An exciton in a square quantum well

An electron and a hole with m_h/m_e = 3 lie between hard walls at z = 0 and 0.5. With p their relative momentum in the plane and r their distance, H = ½p² − 0.375∂²/∂z_e² − 0.125∂²/∂z_h² − 1/r, in effective atomic units. In the continuum, enclose E, the third level with L_z = 0 that is even about the midplane, measured from 2π².

Bounds are rounded outwards (lower ones down, upper ones up), with the costs Δ rounded down, and θ and the lowest K up. Percentages come from the printed bounds, and the one after “at most” is rounded up.

With ρ the distance in the plane, 1/r ≤ 1/ρ gives the two-dimensional level n = 5/2, E ≥ −2/25.

Subband n is sin(nπz/0.5). The next six pairs of electron and hole subbands of even parity, (1, 3), (2, 2), (1, 5), (2, 4), (3, 1) and (3, 3), cost 2, 3, 6, 6, 6 and 8 times 2π² more than the lowest, or at least Δ = 39.4, 59.2, 118, 118, 118 and 157. Hydrogen's ground state gives ⟨1/r⟩ ≤ √(2⟨K⟩) for the whole kinetic energy K. The ratio of that bound to K's excess over the threshold falls as K grows. So in the higher subbands it is greatest at their lowest K, about 59.3, where it's √118.6/39.4 ≤ θ = 0.28. So 0.72Δ is left after the attraction. Let V(ρ) be the elements of 1/r from the lowest subband, with V₁ the diagonal one. Keeping that subband alone, the planar well of depth V₁ bounds E from above. Completing a square with each higher subband's remaining cost gives the deeper well W = V₁ + ΣV²/(0.72Δ), which bounds it from below. The table shows three of the V. Its W sums five, unrounded, and charges the rest of the variance to the sixth Δ.
ρ | 1/ρ | V₁ | V to (1, 3) | V to (2, 2) | V to (1, 5) | variance of 1/r | W | 1/ρ + 0.0001
0.02 | 50.0 | 16.0 | −3.3 | 6.4 | −0.069 | 160 | 18.4 | 50.0
0.04 | 25.0 | 12.0 | −2.1 | 3.9 | −0.065 | 44 | 12.8 | 25.0
0.1 | 10.0 | 7.26 | −0.80 | 1.5 | −0.050 | 4.3 | 7.35 | 10.0
0.2 | 5.00 | 4.37 | −0.26 | 0.46 | −0.027 | 0.37 | 4.38 | 5.00
0.5 | 2.00 | 1.94 | −0.031 | 0.053 | −0.0049 | 0.0049 | 1.94 | 2.00
1 | 1.00 | 0.992 | −0.0045 | 0.0077 | −7.9e-4 | 1.0e-4 | 0.992 | 1.00
2 | 0.500 | 0.499 | −5.9e-4 | 0.0010 | −1.1e-4 | 1.7e-6 | 0.499 | 0.500
5 | 0.200 | 0.200 | −3.8e-5 | 6.5e-5 | −7.0e-6 | 7.2e-9 | 0.200 | 0.200
10 | 0.100 | 0.100 | −4.7e-6 | 8.1e-6 | −8.8e-7 | 1.1e-10 | 0.100 | 0.100
30 | 0.0333 | 0.0333 | −1.8e-7 | 3.0e-7 | −3.3e-8 | 1.6e-13 | 0.0333 | 0.0334
The last column is proved to exceed W, so E ≥ −0.0001 − 1²/(2·2.5²) ≥ −0.0801, which gains nothing. The mean squared separation along z is 0.25·(1/6 − 1/π²) ≈ 0.01634, so far out V₁ ≈ 1/ρ − 0.00817/ρ³.

Fine staircases put V₁'s level between −0.073291 and −0.073219, so E ≤ −0.073219. All the V² add up to the variance of 1/r in the lowest subband, so W's sum can stop after a few terms, with the remainder charged to the next Δ:
terms | next Δ | lower | gap/binding | seconds
0 | 39.4 | −0.073944 | 0.99% | 0.7
1 | 59.2 | −0.073738 | 0.71% | 0.7
2 | 118 | −0.073596 | 0.51% | 0.6
3 | 118 | −0.073596 | 0.51% | 0.7
5 | 157 | −0.073567 | 0.48% | 0.7
So one subband misses at most 0.48% of the binding energy, which is taken at the upper bound. The staircases' own error is 21% of the last gap.

The one-subband state has ⟨ρ⟩ ≈ 10.4 and ⟨V₁⟩ ≈ 0.142, and ⟨V²⟩/Δ is 0.0014/39.4 ≈ 3.6e-5 for (1, 3), 0.0049/59.2 ≈ 8.3e-5 for (2, 2), 3.2e-6/118 ≈ 2.7e-8 for (1, 5), 4.9e-4/118 ≈ 4.2e-6 for (2, 4) and 0.0014/118 ≈ 1.2e-5 for (3, 1) (uncertified).

Scaling the width, with each E measured from its own subband:
width | θ | lower | upper | gap/binding
0.15 | 0.083 | −0.0772222 | −0.0771568 | 0.085%
0.3 | 0.17 | −0.075367 | −0.075215 | 0.20%
0.4 | 0.23 | −0.074392 | −0.074155 | 0.32%
0.5 | 0.28 | −0.073567 | −0.073219 | 0.48%
0.6 | 0.34 | −0.072873 | −0.072377 | 0.69%